Twelve spin-½ electrons on Haldane's sphere at 2l = 11 with softened Coulomb repulsion, total spin 3

N = 12 spin-½ electrons share the 12 orbitals of one Landau level on a sphere, a finite shell with l = 11/2. That is the value 2l = N − 1 of the ferromagnetic ν = 1 state. With n_m the number of pairs of angular momentum 2l − m (spin triplets for odd m, singlets otherwise), and Haldane's pseudopotentials V_m as coefficients,
H = 0.3928 n₀ + 0.3313 n₁ + 0.2925 n₂ + 0.2662 n₃ + 0.2476 n₄ + 0.234 n₅ + 0.2239 n₆ + 0.2163 n₇ + 0.2108 n₈ + 0.2069 n₉ + 0.2044 n₁₀ + 0.2032 n₁₁.
These are the rounded values for 1/√(r² + 4) (in units of e²/εℓ) in the n = 0 Landau level, with r the chord in magnetic lengths ℓ and radius √(11/2). There is no neutralizing background. Bound the lowest energy E with total spin S = 3.

Bounds are rounded outwards (lower ones down, upper ones up), and the certificate's constant down. Gaps come from the printed numbers.

The 12 numbers n_m ≥ 0 sum to 66, of which S(S + 1)/2 + 3N(N − 2)/8 = 51 are triplets. Spread evenly over the pair states they give 18.080, the mean energy of all 44,044 states with S = S_z = 3. The best S = 3 vector in 2,456 occupation states (0.7 s) gives E ≤ 17.731. Gaps to the upper bound are given as shares of the 0.349 gained below that mean.

Minimizing ⟨H⟩ over mean n_m, under conditions that every state obeys, bounds E from below. The rank-k density multipole has the square G_k = 12 + 2 Σ R_k(m) n_m ≥ 0, where the 6j symbol in R_k(m) = 12(−1)^m{11/2 11/2 11−m; 11/2 11/2 k} makes it a polynomial in x = (11 − m)(12 − m)/71.5 − 1: R₁ = x, R₂ = (429 x² + 6 x − 143)/280. The spin density gives G′_k = 36 + 2 (Σ_triplet − 3 Σ_singlet) R_k n_m ≥ 0.
With G₁ alone, the minimum 17.051 has n₃ = 43.6, n₄ = 15 and n₅ = 7.4, where R₁ ≈ 0.007, −0.217, −0.413 and G₁ = 0.
With G₁ and G₂ alone, the minimum 17.595 has n₁ ≈ 8.56, n₂ = 15, n₃ ≈ 27.76 and n₁₁ = 323/22, where R₂ ≈ −0.055, −0.403, −0.510, 1.000 and G₁ = G₂ = 0.
With G₁, …, G₃ alone, the minimum 17.698 has n₁ ≈ 16.12, n₂ = 15, n₃ ≈ 5.98, n₅ ≈ 7.19 and n₇ ≈ 21.71, where R₃ ≈ −0.429, −0.393, −0.049, 0.455, 0.176 and G₁ = G₂ = G₃ = 0.
With G₁, …, G₄ alone, the minimum 17.708 has n₁ ≈ 18.38, n₂ ≈ 12.18, n₅ ≈ 26.54, n₇ ≈ 2.57, n₁₀ ≈ 2.82 and n₁₁ ≈ 3.51, where R₄ ≈ −0.478, 0.055, −0.087, −0.432, 0.720, 1.000 and G₁ = G₂ = G₃ = G₄ = 0.
Each row gives the bound, and the multipole that its minimum violates most (relative to its constant term), both from unrounded n_m.
conditions | E ≥ | gap | worst multipole | time
G_k, k ≤ 1 | 17.051 | 195% | G₂ = −50 | <1 ms
G_k, k ≤ 2 | 17.595 | 39% | G₃ = −39 | 1 ms
G_k, k ≤ 3 | 17.698 | 9.5% | G₄ = −17 | 2 ms
G_k, k ≤ 4 | 17.708 | 6.6% | G₅ = −17 | 2 ms
G_k, k ≤ 5 | 17.708 | 6.6% | G₇ = −5.2 | 2 ms
G_k, k ≤ 6 | 17.708 | 6.6% | G₇ = −4.9 | 3 ms
G_k, k ≤ 8 | 17.709 | 6.3% | G′₄ = −19 | 4 ms
G_k, k ≤ 10 | 17.709 | 6.3% | G′₄ = −9.8 | 5 ms
all G_k, G′_k | 17.709 | 6.3% | all ≥ 0 | 10 ms
Onsager's choice, subtracting the potential's own multipole expansion, gives 17.707 (gap 6.9%).

A rounded certificate for the full linear program subtracts
0.05202 G₁ + 0.01623 G₂ + 0.00424 G₃ + 0.00092 G₄ + 0.00016 G₅ + 0.00004 G₆ + 0.00002 G₇ + 0.00001 G′₄ − 0.00002 (triplets − 51)
from H, leaving the constant −0.88494 and pair energies ≥ 0.28170. So E ≥ 66·0.28170 − 0.88494 ≥ 17.707. The best trial state's excess of 0.024 over that sits, by unrounded values, in G₂ (41%), G₃ (26%), G₁ (12%) and G₄ (9%), with the other 12% in smaller terms. The unrounded certificate, which isn't printed, proves the stronger 17.709.

For cubic O, O†O + OO† has no three-body part, so it constrains the n_m too. Its positivity for O = a†a†a† (T1: 28 blocks up to 4×4, 50 ms) gives 17.715 (gap 4.6%). Adding O = a†a†a (T2: 33 blocks up to 12×12, 0.2 s) gives 17.720 (gap 3.2%). In all, 17.720 ≤ E ≤ 17.731, with the lower bound from the run with T2, whose own certificate isn't printed.

The mean n_m for m ≤ 9 at each optimum, and the structure factor from all the unrounded n_m (uncertified):
m | x | spread evenly | linear program | + T1, T2 | best trial
0 | 0.85 | 4.42 | 0.05 | 0.68 | 1.11
1 | 0.54 | 16.23 | 20.45 | 19.14 | 18.01
2 | 0.26 | 3.65 | 2.69 | 2.50 | 3.75
3 | 0.01 | 13.14 | 9.73 | 13.71 | 13.10
4 | −0.22 | 2.88 | 11.42 | 4.10 | 3.87
5 | −0.41 | 10.05 | 3.82 | 8.92 | 9.43
6 | −0.58 | 2.12 | 0.83 | 3.76 | 3.19
7 | −0.72 | 6.95 | 12.77 | 5.68 | 6.32
8 | −0.83 | 1.35 | 0 | 2.69 | 2.14
9 | −0.92 | 3.86 | 2.00 | 2.97 | 3.45
G_k/12 for k = 1, …, 11, linear program: 0, 0, 0, 0, 0, 0, 0, 2.19, 0.74, 0.37, 0.05.
+ T1, T2: 0.00, 0.03, 0.08, 0.13, 0.13, 0.19, 0.29, 0.43, 0.56, 0.67, 0.78.
Best trial: 0.005, 0.05, 0.12, 0.19, 0.27, 0.34, 0.40, 0.46, 0.52, 0.57, 0.61.

The same conditions, spin by spin:
S | E ≥ | E ≤
0 | 17.724 | 17.755
1 | 17.724 | 17.747
2 | 17.722 | 17.737
3 | 17.720 | 17.731
4 | 17.717 | 17.723
5 | 17.713 | 17.717
6 | 17.709 | 17.710
So the ground state has S = 6.